Is the CCSD density matrix that of any state? Hydrazoic acid (HNNN) with N2–N3 at 1.6 Å, (6e, 6o)

The model geometry is planar Cs, with these bond lengths in Å: N1–N2 1.23; N2–N3 1.13; N1–H 0.99. Angles: N1–N2–N3 180°, H–N1–N2 116°. From there N2–N3 is set to 1.6 Å, the pieces moving rigidly. H is the Coulomb Hamiltonian of 6 electrons in the 6 natural orbitals of a ¹A′ CASSCF/cc-pVDZ solution, with 8 inner orbitals (7 a′, 1 a″) kept full. This finite model is defined by its integrals in double precision, and its lower bounds say nothing about the continuum.

Orbitals (Cs labels; main atomic weights):
1 (a′): σ(N2–N3); N2/N3 2p 68%, N2 2s 25%
2 (a″): π(N2–N3); N3 2p 75%, N2 2p 16%
3 (a′): in-plane π(N2–N3); N3 2p 52%, N2 2p 39%
4 (a′): in-plane π*(N2–N3); N3 2p 47%, N2 2p 42%
5 (a″): π*(N–N); N2 2p 42%, N1 2p 29%
6 (a′): σ*(N2–N3); N3 2p 64%, N2 2s 18%

The determinant Φ with occupations |222000⟩ lies at −163.5993 hartree. E is H's lowest singlet eigenvalue, in millihartree (mEh) from there, and −E will be called the correlation energy. Which positivity conditions do the CCSD moments break, and does that take the CCSD energy below E?

Energy bounds are rounded outwards (lower ones down, upper ones up), and the Hartree–Fock, MP2, CCSD and CCSD(T) energies towards E. The bounds' gaps, and the percentages that follow, come from the printed numbers.

⟨H⟩ is linear in the one- and two-electron density matrices (the moments), so its minimum under conditions that every state obeys is a lower bound, here certified in interval arithmetic. The minimizing moments are called the optimum. With annihilators a, occupations n = a†a and their total N, ⟨B†B⟩ ≥ 0 for any linear combination B of monomials aa (D), a†a† (Q) or a†a (G). For aaa (T1) or a†aa (T2), the three-electron terms cancel in ⟨B†B + BB†⟩ ≥ 0. The moments are spin-invariant, and obey the sum rules ⟨X(N − 6)⟩ = ⟨XS_z⟩ = 0 for X = 1 or a†a.

Full CI (95 ¹A′ functions) gives a state Ψ with the leading weights |222000⟩ 0.810, |220200⟩ 0.065, |211110⟩ 0.035, |202020⟩ 0.024, |121101⟩ 0.018, |112011⟩ 0.015. Ψ proves E ≤ −213.50 and is numerically exact, so a lower bound's gap to that is its own slack. MP2, CCSD (iterated from the CISD amplitudes) and CCSD(T) are floating-point values for the same H, on the restricted Hartree–Fock solution that Φ relaxes to. Its HOMO–LUMO gap is 0.47 hartree. In mEh from Φ, it lies at −29.03, MP2 at −163.94, CCSD at −204.80 and CCSD(T) at −213.09.

The CCSD moments are symmetrized matrix elements between its left (Λ) and right states. They obey the sum rules and give its energy, but since the two states differ, squares need not be positive. Like the optima, they are uncertified. In this selection, n with no arrow counts both spins, and S is an orbital's spin.
rounded mean of | Ψ | CCSD | DQG+T1+T2 | DQG
n₁ | 1.930 | 1.942 | 1.928 | 1.919
n₂ | 1.867 | 1.906 | 1.855 | 1.843
n₃ | 1.781 | 1.806 | 1.779 | 1.754
n₄ | 0.220 | 0.195 | 0.222 | 0.254
n₅ | 0.130 | 0.092 | 0.142 | 0.149
n₆ | 0.072 | 0.060 | 0.074 | 0.081
a†₄↑a†₄↓a₃↓a₃↑ | −0.254 | −0.247 | −0.253 | −0.269
a†₅↑a†₅↓a₂↓a₂↑ | −0.166 | −0.134 | −0.170 | −0.180
a†₆↑a†₆↓a₁↓a₁↑ | −0.099 | −0.090 | −0.102 | −0.114
S₂·S₅ | −0.026 | −0.028 | −0.026 | −0.025
S₃·S₄ | −0.023 | −0.022 | −0.021 | −0.023

An eigenvalue is the least value of a condition's mean square over B with coefficients of norm 1. For the CCSD moments:
condition | eigenvalue | its operator B
D | −0.0043 | 0.96 a₅↓a₅↑ − 0.24 a₄↓a₄↑ + 0.13 a₂↓a₂↑ + …
Q | −0.0042 | 0.95 a†₂↑a†₂↓ − 0.27 a†₃↑a†₃↓ + 0.13 a†₅↑a†₅↓ + …
G | −0.0051 | 0.59 a†₂↑a₅↑ + 0.59 a†₂↓a₅↓ − 0.27 a†₃↑a₄↑ − 0.27 a†₃↓a₄↓ + 0.25 a†₁↑a₆↑ + …
T1 | −0.0019 | 0.66 a₅↑a₃↓a₃↑ + 0.49 a₄↑a₃↓a₂↑ − 0.25 a₄↓a₃↑a₂↑ − 0.24 a₄↑a₃↑a₂↓ − 0.18 a₆↑a₃↓a₂↑ + …
T2 | −0.0098 | 0.44 n₄↑a₃↑ + 0.37 n₄↓a₃↑ − 0.29 a†₃↓a₄↓a₄↑ − 0.29 a†₂↑a₅↑a₃↑ − 0.24 a†₂↓a₅↓a₃↑ + …

CCSD violates D, for example on orbitals 2 [π(N2–N3)] and 5 [π*(N–N)]. Take B₁ = a₂↓a₂↑ and B₂ = a₅↓a₅↑.
rounded mean of | Ψ | CCSD
B₁†B₁ = n₂↑n₂↓ | 0.9044 | 0.9236
B₂†B₂ = n₅↑n₅↓ | 0.0362 | 0.0165
B₁†B₂ = a†₂↑a†₂↓a₅↓a₅↑ | −0.1662 | −0.1342
In the last column the cross term's size exceeds the Cauchy–Schwarz limit √(0.9236×0.0165) = 0.1234. For B = B₁ + 6B₂, ⟨B†B⟩ = 0.9236 + 36×0.0165 − 12×0.1342 = −0.0928, against 0.2132 in Ψ.

CCSD violates Q, for example on orbitals 2 [π(N2–N3)] and 5 [π*(N–N)]. Take B₁ = a†₅↑a†₅↓ and B₂ = a†₂↑a†₂↓.
rounded mean of | Ψ | CCSD
B₁†B₁ = (1−n₅↑)(1−n₅↓) = 1 − n₅↑ − n₅↓ + n₅↑n₅↓ | 0.9058 | 0.9248
B₂†B₂ = (1−n₂↑)(1−n₂↓) = 1 − n₂↑ − n₂↓ + n₂↑n₂↓ | 0.0377 | 0.0177
B₁†B₂ = a₅↓a₅↑a†₂↑a†₂↓ = a†₂↑a†₂↓a₅↓a₅↑ | −0.1662 | −0.1342
In the last column the cross term's size exceeds the Cauchy–Schwarz limit √(0.9248×0.0177) = 0.1279. For B = B₁ + 6B₂, ⟨B†B⟩ = 0.9248 + 36×0.0177 − 12×0.1342 = −0.0484, against 0.2686 in Ψ.

CCSD violates G, for example on orbitals 2 [π(N2–N3)], 3 [in-plane π(N2–N3)], 4 [in-plane π*(N2–N3)] and 5 [π*(N–N)]. Take B₁ = a†₅↑a₂↓, B₂ = a†₃↑a₄↓ and B₃ = a†₂↑a₅↓.
rounded mean of | Ψ | CCSD
B₁†B₁ = n₂↓(1−n₅↑) = n₂↓ − n₂↓n₅↑ | 0.9092 | 0.9278
B₂†B₂ = (1−n₃↑)n₄↓ = n₄↓ − n₃↑n₄↓ | 0.0857 | 0.0745
B₃†B₃ = (1−n₂↑)n₅↓ = n₅↓ − n₂↑n₅↓ | 0.0411 | 0.0207
B₁†B₂ = a†₂↓a₅↑a†₃↑a₄↓ = −a†₂↓a†₃↑a₅↑a₄↓ | 0.0668 | 0.0626
B₁†B₃ = a†₂↓a₅↑a†₂↑a₅↓ = −a†₂↑a†₂↓a₅↓a₅↑ | 0.1662 | 0.1342
B₂†B₃ = a†₄↓a₃↑a†₂↑a₅↓ = −a†₂↑a†₄↓a₅↓a₃↑ | 0.0300 | 0.0274
For B = B₁ + 2B₂ − 7B₃, the last column gives ⟨B†B⟩ = 0.9278 + 4×0.0745 + 49×0.0207 + 4×0.0626 − 14×0.1342 − 28×0.0274 = −0.1555, against 0.3663 in Ψ.

CCSD violates T1, for example on orbitals 1 [σ(N2–N3)], 2 [π(N2–N3)], 3 [in-plane π(N2–N3)], 5 [π*(N–N)] and 6 [σ*(N2–N3)]. Take B₁ = a₃↑a₂↑a₁↑, B₂ = a₅↑a₃↑a₁↑ and B₃ = a₆↑a₃↑a₂↑ (braces are anticommutators).
rounded mean of | Ψ | CCSD
{B₁†, B₁} = n₁↑n₂↑n₃↑ + (1−n₁↑)(1−n₂↑)(1−n₃↑) = 1 − n₁↑ − n₂↑ − n₃↑ + n₁↑n₂↑ + n₁↑n₃↑ + n₂↑n₃↑ | 0.8159 | 0.8317
{B₂†, B₂} = n₁↑n₃↑n₅↑ + (1−n₁↑)(1−n₃↑)(1−n₅↑) | 0.0467 | 0.0365
{B₃†, B₃} = n₂↑n₃↑n₆↑ + (1−n₂↑)(1−n₃↑)(1−n₆↑) | 0.0282 | 0.0226
{B₁†, B₂} = −[n₁↑n₃↑ − (1−n₁↑)(1−n₃↑)]a†₂↑a₅↑ = (1 − n₁↑ − n₃↑)a†₂↑a₅↑ | 0.0060 | 0.0269
{B₁†, B₃} = [n₂↑n₃↑ − (1−n₂↑)(1−n₃↑)]a†₁↑a₆↑ = −(1 − n₂↑ − n₃↑)a†₁↑a₆↑ | 0.0002 | −0.0076
{B₂†, B₃} = [n₃↑ + (1−n₃↑)]a†₁↑a†₅↑a₆↑a₂↑ = a†₁↑a†₅↑a₆↑a₂↑ | 0.0310 | 0.0289
For B = B₁ − 14B₂ + 17B₃, the last column gives ⟨B†B + BB†⟩ = 0.8317 + 196×0.0365 + 289×0.0226 − 28×0.0269 − 34×0.0076 − 476×0.0289 = −0.2509, against 3.2017 in Ψ.

CCSD violates T2, for example on orbitals 1 [σ(N2–N3)], 2 [π(N2–N3)], 3 [in-plane π(N2–N3)], 4 [in-plane π*(N2–N3)], 5 [π*(N–N)] and 6 [σ*(N2–N3)]. Take B₁ = a†₅↓a₃↑a₂↑, B₂ = a†₃↓a₄↑a₃↑, B₃ = a†₃↓a₅↑a₂↑ and B₄ = a†₃↓a₆↑a₁↑, with {B₁†, B₄} = 0.
rounded mean of | Ψ | CCSD
{B₁†, B₁} = n₂↑n₃↑(1−n₅↓) + (1−n₂↑)(1−n₃↑)n₅↓ = n₅↓ + n₂↑n₃↑ − n₂↑n₅↓ − n₃↑n₅↓ | 0.835713 | 0.844444
{B₂†, B₂} = n₃↑(1−n₃↓)n₄↑ + (1−n₃↑)n₃↓(1−n₄↑) | 0.014303 | 0.012734
{B₃†, B₃} = n₂↑(1−n₃↓)n₅↑ + (1−n₂↑)n₃↓(1−n₅↑) | 0.004067 | 0.003959
{B₄†, B₄} = n₁↑(1−n₃↓)n₆↑ + (1−n₁↑)n₃↓(1−n₆↑) | 0.003951 | 0.003395
{B₁†, B₂} = [n₃↑ + (1−n₃↑)]a†₂↑a†₃↓a₅↓a₄↑ = a†₂↑a†₃↓a₅↓a₄↑ | −0.066825 | −0.062589
{B₁†, B₃} = −[n₂↑ + (1−n₂↑)]a†₃↑a†₃↓a₅↓a₅↑ = −a†₃↑a†₃↓a₅↓a₅↑ | 0.017796 | 0.018582
{B₂†, B₃} = [(1−n₃↓) + n₃↓]a†₃↑a†₄↑a₅↑a₂↑ = a†₃↑a†₄↑a₅↑a₂↑ | −0.003416 | −0.003389
{B₂†, B₄} = [(1−n₃↓) + n₃↓]a†₃↑a†₄↑a₆↑a₁↑ = a†₃↑a†₄↑a₆↑a₁↑ | 0.002878 | 0.002387
{B₃†, B₄} = [(1−n₃↓) + n₃↓]a†₂↑a†₅↑a₆↑a₁↑ = a†₂↑a†₅↑a₆↑a₁↑ | 0.002436 | 0.002296
For B = B₁ + 23B₂ + 40B₃ − 43B₄, the last column gives ⟨B†B + BB†⟩ = 0.844444 + 529×0.012734 + 1600×0.003959 + 1849×0.003395 − 46×0.062589 + 80×0.018582 − 1840×0.003389 − 1978×0.002387 − 3440×0.002296 = −0.055535, against 0.206365 in Ψ.

The lower bounds L are:
conditions | L | gap over −E | seconds
DQ | −1435.13 | 572% | 0.05
DQG | −230.74 | 8.1% | 0.08
DQG+T1 | −224.45 | 5.1% | 0.1
DQG+T1+T2 | −216.65 | 1.5% | 0.6
Each comes with an identity ⟨H⟩ − L = a sum of squares, which holds for any moments that obey the sum rules. Split by condition, the certificates found give, in mEh:
certificate | moments | D | Q | G | T1 | T2 | rounding | ⟨H⟩ − L
DQ | Ψ | 714.73 | 506.89 | – | – | – | 0.01 | 1221.63
DQ | CCSD | 726.85 | 503.49 | – | – | – | −0.01 | 1230.33
DQG | Ψ | 1.39 | 1.71 | 14.13 | – | – | 0.01 | 17.24
DQG | CCSD | 1.42 | 1.70 | 22.81 | – | – | 0.01 | 25.94
DQG+T1 | Ψ | 0.30 | 1.24 | 6.52 | 2.88 | – | 0.01 | 10.95
DQG+T1 | CCSD | 0.16 | 0.27 | 16.77 | 2.46 | – | −0.01 | 19.65
DQG+T1+T2 | Ψ | 0.01 | 0.03 | 1.14 | 0.02 | 1.95 | 0.00 | 3.15
DQG+T1+T2 | CCSD | 0.02 | 0.04 | 6.42 | 0.02 | 5.37 | −0.02 | 11.85

CCSD is at least 8.70 mEh above E (about 4.1% of −E), although no state has its moments. CCSD(T) is at least 0.41 mEh above E (about 0.19% of −E). MP2 is at least 49.56 mEh above E (about 23% of −E).